Exactly solvable pieces for the spin-2 Heisenberg model on the J₁–J₂ diamond lattice, J = (1, 2/3)

Spins 2 sit on the infinite J₁–J₂ diamond lattice. Its 3D cell has two sites (A1, A2), and A2(1,0,0) is A2 shifted by (1,0,0) cells. Each cell's 16 bonds form two symmetry classes:
class 1, J₁ = 1: A1–A2, A1–A2(1,0,0), A1–A2(0,1,0), A1–A2(0,0,−1) (first neighbours, making a connected net)
class 2, J₂ = 2/3: A1–A1(1,0,0), A1–A1(0,1,0), A1–A1(0,0,1), A1–A1(1,−1,0), A1–A1(1,0,1), A1–A1(0,1,1), A2–A2(1,0,0), A2–A2(0,1,0), A2–A2(0,0,1), A2–A2(1,−1,0), A2–A2(1,0,1), A2–A2(0,1,1) (second neighbours, making separate nets)
H = Σ J Sᵢ·Sⱼ counts each bond once, with ħ = 1. Bound the ground-state energy per site, e.

Decimal bounds are rounded outwards (lower ones down, upper ones up). Gaps and percentages come from the printed numbers.

Let cₖ be the mean of ⟨S·S⟩ over class k. The classes have 2 and 6 bonds per site, so e = 2c₁ + 4c₂. An operator inequality on a small piece, averaged over its symmetry copies, constrains c₁ and c₂ in any state. Minimizing e under such constraints gives a lower bound. A piece's sites are numbered as listed, and a sum of spins shares its letter with its quantum number.

Single bonds allow −6 ≤ c₁, c₂ ≤ 4, so e ≥ −36, with the optimum c = (−6, −6).

Stars.
(a) On the four-arm star {A1, A2, A2(1,0,0), A2(0,1,0), A2(0,0,−1)}, K = S₂+S₃+S₄+S₅ and T = S₁+K give S₁·K = (1/2)T(T+1) − (1/2)K(K+1) − 3, with minimum −18 at (K, T) = (8, 6) (next −16 at (7, 5), then −14 at (6, 4)). Its four bonds of class 1 give 4c₁ ≥ −18, which the last optimum's −24 violates.
(b) On the 16-arm star {A1, A2, A1(1,0,0), A1(−1,0,0), A1(0,1,0), A1(0,−1,0), A1(0,0,1), A1(0,0,−1), A2(1,0,0), A2(0,1,0), A2(0,0,−1), A1(1,−1,0), A1(−1,1,0), A1(1,0,1), A1(−1,0,−1), A1(0,1,1), A1(0,−1,−1)}, K = S₂+…+S₁₇ and T = S₁+K give S₁·K = (1/2)T(T+1) − (1/2)K(K+1) − 3, with minimum −66 at (K, T) = (32, 30) (next −64 at (31, 29), then −62 at (30, 28)). Its four class-1 and twelve class-2 bonds give 4c₁ + 12c₂ ≥ −66, which the last optimum's −96 violates.
By (a) and (b), e = (1/6)(4c₁) + (1/3)(4c₁ + 12c₂) ≥ −3 − 22 = −25, now at c = (−9/2, −4).

Simplices.
(c) On the tetrahedron {A1, A1(1,0,0), A1(1,−1,0), A1(1,0,1)}, T = S₁+S₂+S₃+S₄ gives S₁·S₂ + S₁·S₃ + S₁·S₄ + S₂·S₃ + S₂·S₄ + S₃·S₄ = (1/2)T(T+1) − 12, with minimum −12 at T = 0 (next −11 at 1, then −9 at 2). Its six bonds of class 2 give 6c₂ ≥ −12, which the last optimum's −24 violates.
(d) On the 5-site simplex {A1, A2, A1(−1,0,0), A1(0,−1,0), A1(0,0,1)}, T = S₁+…+S₅ gives (the sum of all pairs' products among S₁, S₂, S₃, S₄, S₅) = (1/2)T(T+1) − 15, with minimum −15 at T = 0 (next −14 at 1, then −12 at 2). Its bonds 1–2, 2–3, 2–4, 2–5 (class 1) and 1–3, 1–4, 1–5, 3–4, 3–5, 4–5 (class 2) give 4c₁ + 6c₂ ≥ −15, which the last optimum's −42 violates.
By (c) and (d), e = (1/6)(6c₂) + (1/2)(4c₁ + 6c₂) ≥ −2 − 15/2 = −19/2, now at c = (−3/4, −2).

Complete multipartite pieces gain nothing, as c = (−3/4, −2) still satisfies all 5 inequalities kept for these pieces, which aren't listed here.

Pieces with weighted inner bonds.
(e) On the 5-site simplex {A1, A2, A2(1,0,0), A2(0,1,0), A2(0,0,−1)}, K = S₂+S₃+S₄+S₅ and T = S₁+K give S₁·K + 3(S₂·S₃ + S₂·S₄ + S₂·S₅ + S₃·S₄ + S₃·S₅ + S₄·S₅) = (1/2)T(T+1) + K(K+1) − 39, with minimum −36 at (K, T) = (0, 2) and (1, 1) (next −34 at (1, 2), then −33 at (2, 0)). Its bonds 1–2, 1–3, 1–4, 1–5 (class 1) and 2–3, 2–4, 2–5, 3–4, 3–5, 4–5 (class 2), counted with their weights, give 4c₁ + 18c₂ ≥ −36, which the last optimum's −39 violates.
(f) On the 8-site piece {A1, A2, A1(−1,0,0), A1(0,−1,0), A1(0,0,1), A2(1,0,0), A2(0,1,0), A2(0,0,−1)}, K = S₁+S₂, L = S₃+S₄+S₅, M = S₆+S₇+S₈, N = L+M and T = K+N give 5K·N + 5(S₆·S₇ + S₆·S₈ + S₇·S₈) + 5(S₃·S₄ + S₃·S₅ + S₄·S₅) + 8S₁·S₂ = (5/2)T(T+1) − (5/2)N(N+1) + (5/2)M(M+1) + (5/2)L(L+1) + (3/2)K(K+1) − 138, with minimum −138 at (K, L, M, N, T) = (0, 0, 0, 0, 0), (4, 3, 3, 6, 2), (4, 3, 4, 7, 3) and (4, 4, 4, 8, 4) (next −135), up to swapping like groups of sites. Its seven class-1 and twelve class-2 bonds, counted with their weights, give 38c₁ + 60c₂ ≥ −138, which the last optimum's −297/2 violates.
By (e) and (f), e = (8/111)(4c₁ + 18c₂) + (5/111)(38c₁ + 60c₂) ≥ −96/37 − 230/37 = −326/37, now at c = (−27/37, −68/37).

Trial states give upper bounds.
Point the spins in a plane, with A1 at 0°, A2 at 150°, and turn them by 0°, 120° and 150° per cell along the three axes. Then c₁ = cos 0° + cos 90° + 2cos 150° and c₂ = (2/3)cos 0° + (2/3)cos 90° + (4/3)cos 120° + (4/3)cos 150°, so e ≤ −6.0829.
Put the whole cell up, reversing with each step along the second or third axis. Then 2 of 4 and 8 of 12 bonds are antiparallel, so c = (0, −4/3) and e ≤ −16/3 < −5.3333.
On each antiparallel bond, with i up and j down, now apply exp(−2iθ SˣᵢSʸⱼ), and write s = sin θ, u = cos θ. These gates commute, and a partner of spin S shortens a site's mean spin by u^(2S). Summing 2S over a site's partners gives m = 40. With g = uᵐ⁻¹, a gated bond's ⟨S·S⟩ is multiplied by gᵢgⱼ + s(gᵢ + gⱼ), and any other's by u^(2S) for each partner that its ends don't share:
  c₁ = 2u⁴⁸ − 2u⁷⁸ − 4su³⁹
  c₂ = (2/3)u⁴⁰ + (2/3)u⁴⁸ − (8/3)u⁷⁸ − (16/3)su³⁹
At s = 0.04, c ≈ (−0.1094, −1.4248) and e ≤ −5.9180.

Each row keeps the pieces above it, except in the last column. Gaps run from the exact fractions above to the −6.0829 of the coplanar state, relative to its magnitude.
pieces added | inequalities kept for these pieces (the strongest for each left side) | e ≥ | gap | e ≥ from these and single bonds
single bonds | 4 | −36.0000 | 492% | −36.0000
stars | 4 | −25.0000 | 311% | −25.0000
simplices | 4 | −9.5000 | 56% | −9.5000
complete multipartite pieces | 5 | −9.5000 | 56% | −26.2223
pieces with weighted inner bonds | 406 | −8.8109 | 45% | −8.8109
The last column also rests on:
  2c₁ + 8c₂ ≥ −44, from equal weights on the complete bipartite graph of 2 + 5 sites {A1, A1(1,0,0), A1(0,1,0), A1(0,0,−1), A2(1,0,0), A1(1,−1,0), A1(1,0,1)}
  6c₁ + 6c₂ ≥ −52, from equal weights on the complete bipartite graph of 2 + 6 sites {A1, A2, A1(−1,0,0), A1(0,−1,0), A1(0,0,1), A2(1,0,0), A2(0,1,0), A2(0,0,−1)}
  for complete multipartite pieces, e = (1/3)(2c₁ + 8c₂) + (2/9)(6c₁ + 6c₂) ≥ −44/3 − 104/9 = −236/9
Of the inequalities kept in all rows together, 411 aren't printed above, as no bound in the table needs them.

So −8.8109 ≤ e ≤ −6.0829. The coplanar state, with c ≈ (−0.73205, −1.15470), leaves slack 12.2872 in (e) and 40.9001 in (f). Multiplied by 8/111 and 5/111, that is 32% and 68% of the gap of 2.7280. With e ≤ −6.0829, single bonds and the lettered inequalities force −4.500 ≤ c₁ ≤ 0.959; −2.000 ≤ c₂ ≤ 0.730.